Classical Heisenberg spins on the ABC-stacked triangular lattice, with J₁, J₂, J₄, J₅ and J₆

The infinite ABC-stacked triangular lattice consists of the integer points (x, y, z) with x − y ≡ z mod 3, with metric R² = x² + xy + y² + 4z². Each site has a classical unit vector S in three dimensions, and H = Σ J Sᵢ·Sⱼ, counting each pair once, with couplings labelled by symmetry class.

class | R² | example | pairs per site
1 | 3 | (0,0,0) to (1,1,0) | 3
2 | 5 | (0,0,0) to (1,0,1) | 3
4 | 9 | (0,0,0) to (3,0,0) | 3
5 | 11 | (0,0,0) to (2,1,1) | 6
6 | 12 | (0,0,0) to (2,2,0) | 3

Bound the ground-state energy per site, E₀, for (J₁, J₂, J₄, J₅, J₆) = (8, −4, 2, −1, −1), (20, 7, 2, 2, −7), (8, 5, 6, −7, 6) and (8, −7, 2, 1, −4).

Decimal bounds are rounded outwards (lower ones down, upper ones up). Gaps come from the printed bounds.

The Luttinger–Tisza method relaxes |S| = 1 on every site to ⟨|S|²⟩ = 1 on average. The energy is then a quadratic form in Fourier modes, so E₀ ≥ min λ(k), where λ is Λ = ½ Σ J e^(ik·r), summed over the separations r. Here k·r = ux + vy + wz.
Λ = J₁(cos(2u−v) + cos(u+v) + cos(u−2v)) + J₂(cos(u+w) + cos(u−v−w) + cos(v−w)) + J₄(cos 3u + cos(3u−3v) + cos 3v) + J₅(cos(3u−v+w) + cos(3u−2v−w) + cos(2u+v+w) + cos(2u−3v−w) + cos(u+2v−w) + cos(u−3v+w)) + J₆(cos(4u−2v) + cos(2u+2v) + cos(2u−4v))

Symmetric points of the zone give:
k₁ = (0°, 0°, 0°): 3J₁ + 3J₂ + 3J₄ + 6J₅ + 3J₆
k₂ = (0°, 0°, 180°): 3J₁ − 3J₂ + 3J₄ − 6J₅ + 3J₆
k₃ = (−60°, 60°, 60°): J₂ + 2J₅ + 3J₆ − J₁ − J₄
k₄ = (60°, −60°, 120°): 3J₆ − J₁ − J₂ − J₄ − 2J₅

For (8, −4, 2, −1, −1), in terms of each class's mean C = ⟨Sᵢ·Sⱼ⟩, the energy per site is E = 24C₁ − 12C₂ + 6C₄ − 6C₅ − 3C₆ ≥ −51. A squared sum of the spins a, b, c, … of a cluster is never negative, and averaging it over the cluster's symmetry images constrains these means. Brackets give the classes of its pairs. Elaborate squares can do better than simple ones, but are listed only where they match the best bound from λ.
On the rectangle a (0,0,0), b (3,0,0), c (−1,2,0), d (2,2,0) [ac, bd in class 1; ab, cd in 4; ad, bc in 6], ⟨|a − b + c − d|²⟩ = 4 + 4C₁ − 4C₄ − 4C₆, so L₁ = 1 + C₁ − C₄ − C₆ ≥ 0.
On the tetrahedron a (0,0,0), b (1,1,0), c (0,3,0), d (1,0,1) [ab, bc in 1; ad, bd in 2; ac in 4; cd in 5], ⟨|a + b + c − d|²⟩ = 4 + 4C₁ − 4C₂ + 2C₄ − 2C₅, so L₂ = 2 + 2C₁ − 2C₂ + C₄ − C₅ ≥ 0.
On the rhombus a (2,−1,0), b (0,0,0), c (3,0,0), d (1,1,0) [ab, ac, ad, bd, cd in 1; bc in 4], ⟨|a + b + c + d|²⟩ = 4 + 10C₁ + 2C₄, so L₃ = 2 + 5C₁ + C₄ ≥ 0. So E + 19 = 2L₁ + 6L₂ + 2L₃ + (1 − C₆) ≥ 0.
In floating point, λ = 9, 45, −19, −7 at the symmetric points. The least found is −19, at k₃.
Collinear spins at azimuth k·r on the site at r, with k = (−60°, 60°, 60°), all at polar angle 90° (as whenever none is given), have C = (−1/3, 1/3, −1/3, 1/3, 1) and E = −19. So E₀ = −19. Relative to the size of the upper bound, the gaps were 168% (bonds) and 0 (squares). The lower bound used only ⟨|S|²⟩ = 1, so it holds for every mode. The uniform mode has eigenvalue 9, so at magnetization M, E ≥ −19 + 28M², and a field h ≥ 56, which adds −hM, saturates the spins.

For (20, 7, 2, 2, −7), E = 60C₁ + 21C₂ + 6C₄ + 12C₅ − 21C₆ ≥ −120.
On the sites of L₂, ⟨|a + b + c + d|²⟩ = 4 + 4C₁ + 4C₂ + 2C₄ + 2C₅, so L₄ = 2 + 2C₁ + 2C₂ + C₄ + C₅ ≥ 0.
On the tetrahedron a (0,0,0), b (0,3,0), c (1,0,1), d (−1,1,1) [cd in 1; ac, ad in 2; ab in 4; bc, bd in 5], ⟨|a + b + c + d|²⟩ = 4 + 2C₁ + 4C₂ + 2C₄ + 4C₅, so L₅ = 2 + C₁ + 2C₂ + C₄ + 2C₅ ≥ 0. So E + 54 = (21/2)L₁ + 6L₃ + 9L₄ + (3/2)L₅ + (21/2)(1 − C₆) ≥ 0.
Here λ = 78, 12, −32, −54 at the symmetric points. The least found is −54, at k₄.
Collinear spins with k = (60°, −60°, 120°) have C = (−1/3, −1/3, −1/3, −1/3, 1) and E = −54. So E₀ = −54. The gaps were 122% (bonds) and 0 (squares).

For (8, 5, 6, −7, 6), E = 24C₁ + 15C₂ + 18C₄ − 42C₅ + 18C₆ ≥ −117.
On (0,0,0), (−1,2,0), (2,1,1) [ab in 1; ac, bc in 5], L₆ = ⟨|a + b − c|²⟩ = 3 + 2C₁ − 4C₅ ≥ 0.
On the sites of L₅, ⟨|a − b + c + d|²⟩ = 4 + 2C₁ + 4C₂ − 2C₄ − 4C₅, so L₇ = 2 + C₁ + 2C₂ − C₄ − 2C₅ ≥ 0.
On the regular hexagon a (2,−1,0), b (0,0,0), c (3,0,0), d (−1,2,0), e (2,2,0), f (0,3,0) [ab, ac, bd, ce, df, ef in 1; ad, ae, bc, bf, cf, de in 4; af, be, cd in 6], ⟨|a + b + c + d + e + f|²⟩ = 6 + 12C₁ + 12C₄ + 6C₆, so L₈ = 1 + 2C₁ + 2C₄ + C₆ ≥ 0.
On a (0,0,0), b (1,1,0), c (0,−1,1), d (2,1,1) [ab in 1; ac, bd in 2; ad, bc in 5; cd in 6], ⟨|a − b + c − d|²⟩ = 4 − 2C₁ + 4C₂ − 4C₅ − 2C₆, so L₉ = 2 − C₁ + 2C₂ − 2C₅ − C₆ ≥ 0.
On (−2,1,0), (0,3,0), (1,0,1) [ac, bc in 5; ab in 6], L₁₀ = ⟨|a + b − c|²⟩ = 3 − 4C₅ + 2C₆ ≥ 0. So E + 553/12 = (5/4)L₆ + (11/3)L₇ + (65/6)L₈ + (23/6)L₉ + (11/2)L₁₀ ≥ 0.
Here λ = 33, 87, −5, 13 at the symmetric points. A numerical search suggests the line k = (q, 0, 180°). Along it, with t = cos q, λ = 48t⁴ + 104t³ + 20t² − 58t − 27, which is least at t = 0.3425. The least found is −39.6799, at k = (70°, 0°, 180°). A grid of N steps along each reciprocal period misses at most B(2π/N)²/8, where B sums bounds on Λ's second derivatives in those phases. With B = 407, the grids N = 8, 64, 8192 (refined only where needed, in interval arithmetic) have the least λ = −38.8701, −39.6617, −39.6799, and so prove E₀ ≥ −70.3, −40.16, −39.6800, in 0.3 s.
Coplanar spins with k = (70°, 0°, 180°) have C = (−0.0273347, −0.5613468, −0.2440169, 0.4300166, −0.4528136) and E ≤ −39.6798. So −39.6800 ≤ E₀ ≤ −39.6798. The gaps were 195% (bonds), 16% (squares) and 0.00050% (Luttinger–Tisza, all from the grid and rounding).

For (8, −7, 2, 1, −4), E = 24C₁ − 21C₂ + 6C₄ + 6C₅ − 12C₆ ≥ −69.
On the centred triangle a (0,0,0), b (3,0,0), c (1,1,0), d (0,3,0) [ac, bc, cd in 1; ab, ad, bd in 4], ⟨|a + b + c + d|²⟩ = 4 + 6C₁ + 6C₄, so L₁₁ = 2 + 3C₁ + 3C₄ ≥ 0.
On the tetrahedron a (2,−1,0), b (0,0,0), c (1,1,0), d (1,0,1) [ab, ac, bc in 1; ad, bd, cd in 2], ⟨|a + b + c − d|²⟩ = 4 + 6C₁ − 6C₂, so L₁₂ = 2 + 3C₁ − 3C₂ ≥ 0.
On the sites of L₈, ⟨|a − b − c + d + e − f|²⟩ = 6 − 12C₁ + 12C₄ − 6C₆, so L₁₃ = 1 − 2C₁ + 2C₄ − C₆ ≥ 0.
On the tetrahedron a (4,−2,0), b (0,0,0), c (2,2,0), d (1,0,1) [bd in 2; ad, cd in 5; ab, ac, bc in 6], L₁₄ = ⟨|a − 2b + c + d|²⟩ = 7 − 4C₂ + 4C₅ − 6C₆ ≥ 0.
On a (2,−1,0), b (0,0,0), c (1,1,0), d (0,3,0), e (1,0,1) [ab, ac, bc, cd in 1; ae, be, ce in 2; bd in 4; de in 5; ad in 6], ⟨|2a + b + c − d − e|²⟩ = 8 + 8C₁ − 8C₂ − 2C₄ + 2C₅ − 4C₆, so L₁₅ = 4 + 4C₁ − 4C₂ − C₄ + C₅ − 2C₆ ≥ 0. So E + 441/16 = (5/2)L₁₁ + (5/4)L₁₂ + (9/8)L₁₃ + (9/16)L₁₄ + (15/4)L₁₅ ≥ 0.
Here λ = 3, 33, −27, −17 at the symmetric points. The least found is −27.0090, at k = (115.6°, 57.8°, 41.5°). With B = 181, the grids N = 8, 64, 8192 have the least λ = −27, −27.0023, −27.0090, and so prove E₀ ≥ −41.0, −27.23, −27.0091, in 0.3 s.
Coplanar spins with k = (115.6°, 57.8°, 41.5°) have C = (−0.328915, 0.332808, −0.337722, 0.281486, 0.982386) and E ≤ −27.0089. So −27.0091 ≤ E₀ ≤ −27.0089. The gaps were 155% (bonds), 2.0% (squares) and 0.00074% (Luttinger–Tisza, all from the grid and rounding).